A one-dimensional mixture of three Bose gases with contact repulsion

Spinless particles fill an infinite line, with ħ = 1, total density 1 and pair potentials λc δ(x − x′). We bound the ground-state energy per particle, E, at λ = 0.05, 0.2, 0.5 and 10.

Species | Density | Mass | c with A | c with B | c with C
A (boson) | 0.3 | 1 | 4 | 1 | 0
B (boson) | 0.3 | 1 | 1 | 8 | 6
C (boson) | 0.4 | 1 | 0 | 6 | 4

Bounds on E and e(γ) are rounded outwards (lower ones down, upper ones up). Gaps come from the printed numbers.

A Lieb–Liniger gas of density n, inverse mass μ and coupling g has the energy density μn³e(γ)/2, with γ = g/(μn). Here e rises from γ at weak coupling to π²/3, and is enclosed from its integral equation, at the unrounded γ. The lowest state of any symmetry is bosonic, so this is a lower bound for any set of species that share μ and g. Split H into such pieces, where the μ's of those that hold a species add to at most its 1/mass, and the g's of those that hold a pair to at most its λc. The pieces' energies add to a lower bound.

λ | Piece | n | μ | g | γ | e(γ) ≥ | Energy
0.05 | AB | 0.6 | 0.13 | 0.05 | 0.641 | 0.4494 | 0.00631
0.05 | BC | 0.7 | 0.7 | 0.2 | 0.408 | 0.3081 | 0.03699
0.05 | A | 0.3 | 0.87 | 0.15 | 0.575 | 0.4109 | 0.00483
0.05 | B | 0.3 | 0.17 | 0.15 | 2.94 | 1.336 | 0.00307
So E ≥ 0.0512. Unused coupling: BC 0.1.
0.2 | AB | 0.6 | 0.14 | 0.2 | 2.38 | 1.175 | 0.0178
0.2 | BC | 0.7 | 0.825 | 0.8 | 1.39 | 0.8145 | 0.1152
0.2 | A | 0.3 | 0.86 | 0.6 | 2.33 | 1.158 | 0.0134
0.2 | B | 0.3 | 0.035 | 0.6 | 57.1 | 3.071 | 0.0015
So E ≥ 0.147. Unused coupling: BC 0.4.
0.5 | AB | 0.6 | 0.13 | 0.5 | 6.41 | 1.972 | 0.0277
0.5 | BC | 0.7 | 0.867 | 1.99 | 3.28 | 1.422 | 0.2114
0.5 | A | 0.3 | 0.87 | 1.5 | 5.75 | 1.883 | 0.0221
0.5 | B | 0.3 | 0.003 | 1.51 | 1680 | 3.282 | 0.0001
0.5 | C | 0.4 | 0.133 | 0.01 | 0.188 | 0.1556 | 0.0007
So E ≥ 0.262. Unused coupling: BC 1.01.
10 | BC | 0.7 | 1 | 40 | 57.1 | 3.071 | 0.5267
10 | A | 0.3 | 1 | 40 | 133 | 3.193 | 0.0431
So E ≥ 0.569. Unused coupling: AB 10, BB 40, BC 20.

From above, a group of species shares one Lieb–Liniger wavefunction, with μ averaged over its particles and g over its pairs. Groups that overlap are independent, and add the mean field λc n n′ for each two of their species. Separate domains divide the line; n is then the density inside one, and its energy is weighted by its share.

λ | Group | Domain (share) | n | μ | g | γ | e(γ) ≤ | Energy
0.05 | A | 1 (1) | 0.3 | 1 | 0.2 | 0.667 | 0.4641 | 0.00627
0.05 | BC | 1 (1) | 0.7 | 1 | 2/7 | 0.408 | 0.3082 | 0.05286
Mean field adds 0.00450, so E ≤ 0.0637.
0.2 | A | 1 (0.56) | 15/28 | 1 | 0.8 | 1.49 | 0.8597 | 0.0370
0.2 | C | 1 (0.56) | 5/7 | 1 | 0.8 | 1.12 | 0.6966 | 0.0711
0.2 | B | 2 (0.44) | 15/22 | 1 | 1.6 | 2.35 | 1.165 | 0.0812
So E ≤ 0.190.
0.5 | A | 1 (0.57) | 10/19 | 1 | 2 | 3.80 | 1.543 | 0.0641
0.5 | C | 1 (0.57) | 40/57 | 1 | 2 | 2.85 | 1.312 | 0.1292
0.5 | B | 2 (0.43) | 30/43 | 1 | 4 | 5.73 | 1.882 | 0.1374
So E ≤ 0.331.
10 | A | 1 (0.6) | 0.5 | 1 | 40 | 80.0 | 3.132 | 0.1175
10 | C | 1 (0.6) | 2/3 | 1 | 40 | 60.0 | 3.082 | 0.2740
10 | B | 2 (0.4) | 0.75 | 1 | 80 | 107 | 3.170 | 0.2675
So E ≤ 0.659.

Method | λ = 0.05 | λ = 0.2 | λ = 0.5 | λ = 10
E ≥, pieces of one species (0.02 s per λ) | 0.0286 | 0.075 | 0.117 | 0.188
E ≥, pieces of up to two species (0.04 s) | 0.0512 | 0.147 | 0.262 | 0.569
E ≥, pieces of up to three species (0.04 s) | 0.0512 | 0.147 | 0.262 | 0.569
E ≤, all independent | 0.0692 | 0.238 | 0.523 | 8.289
E ≤, one group | 0.0700 | 0.233 | 0.465 | 1.466
E ≤, all apart | 0.1004 | 0.316 | 0.595 | 1.515
E ≤, best grouping | 0.0637 | 0.190 | 0.331 | 0.659
best gap/upper bound | 20% | 23% | 21% | 14%